Is the ground state in a magnetic field rotationally symmetric?

(a) A particle in the plane has H = −∇² − BL + B²r²/4 + v, with L its angular momentum, B = 1 and v = r/2 + 8/r². Let E(m) be its lowest energy with L = m. Without a field the ground state has m = 0. Prove or refute that it still has.
(b) As in (a), with B = 10.

Bounds are rounded outwards (lower ones down, upper ones up). Differences and percentages come from the rounded numbers as printed.

(a) For ψ = rᵐe^(imθ)f(r) with m ≥ 0, f is a radial function in 2m + 2 dimensions with V = v + B²r²/4 − mB, and E(−m) = E(m) + 2mB.

For m = 5, V = r²/4 + r/2 − 5 + 8/r². Take f = φ = r⁷ e^(−4r), so that f′/φ = 7/r − 4. Averaging over the normalized φ², ⟨rⁿ⁺¹⟩/⟨rⁿ⟩ = (n + 26)/8, so ⟨1/r²⟩ = 8/75, ⟨1/r⟩ = 8/25, ⟨r⟩ = 13/4 and ⟨r²⟩ = 351/32. Then
  kinetic = ⟨16 − 56/r + 49/r²⟩ = 16 − 448/25 + 392/75 = 248/75
  potential = ⟨r²/4 + r/2 − 5 + 8/r²⟩ = 351/128 + 13/8 − 5 + 64/75 = 2117/9600
and E(5) ≤ 248/75 + 2117/9600 = 11287/3200 < 3.53.

For m = 0, V = r²/4 + r/2 + 8/r². For real W(r), integrating ‖ψ′ + Wψ‖² by parts gives H = A†A + U, with A = d/dr + W and U = V + div W − W², where div W = W′ + W/r (it is enough to treat ψ that vanish near r = 0). As A†A ≥ 0, E(0) ≥ inf U, and a number lies under U if the difference can be written with no negative term. With W = ar, U = (1/4 − a²)r² + r/2 + 2a + 8/r², and inf U is largest near a = 0.201. For W = r/4,
  div W = 1/2 and W² = r²/16
  U = 3r²/16 + r/2 + 1/2 + 8/r²
  r²(U − 33/8) = 3r⁴/16 + r³/2 − 29r²/8 + 8 = (r − 7/3)²(3r²/16 + 11r/8 + 37/48) + (r − 35/18)² + 29/1296 ≥ 0
so E(0) ≥ 33/8 > 4.12.

So the claim is false. Uncertified, the levels for m = 0 to 5 are 5.113, 4.316, 3.862, 3.629, 3.524 and 3.490. The proved E(0) − E(5) ≥ 4.12 − 3.53 = 0.59 is 36% of the numerical difference.

(b) For m = 5, V = 25r² + r/2 − 50 + 8/r². Take f = φ = r⁵ e^(−10r), so that f′/φ = 5/r − 10. Averaging over the normalized φ², ⟨rⁿ⁺¹⟩/⟨rⁿ⟩ = (n + 22)/20, so ⟨1/r²⟩ = 20/21, ⟨1/r⟩ = 20/21, ⟨r⟩ = 11/10 and ⟨r²⟩ = 253/200. Then
  kinetic = ⟨100 − 100/r + 25/r²⟩ = 100 − 2000/21 + 500/21 = 200/7
  potential = ⟨25r² + r/2 − 50 + 8/r²⟩ = 253/8 + 11/20 − 50 + 160/21 = −8573/840
and E(5) ≤ 200/7 − 8573/840 = 15427/840 < 18.37.

For m = 0, V = 25r² + r/2 + 8/r². With W = ar, U = (25 − a²)r² + r/2 + 2a + 8/r², and inf U is largest near a = 1.68. For W = 2r,
  div W = 4 and W² = 4r²
  U = 21r² + r/2 + 4 + 8/r²
  r²(U − 30) = 21r⁴ + r³/2 − 26r² + 8 = r(r − 3/4)²(21r + 32) + (81/8)(r − 8/9)² + r²/16 ≥ 0
so E(0) ≥ 30.

So the claim is false. Uncertified, the levels for m = 0 to 5 are 38.707, 30.433, 25.100, 21.724, 19.521 and 18.015. The proved E(0) − E(5) ≥ 30 − 18.37 = 11.63 is 56% of the numerical difference.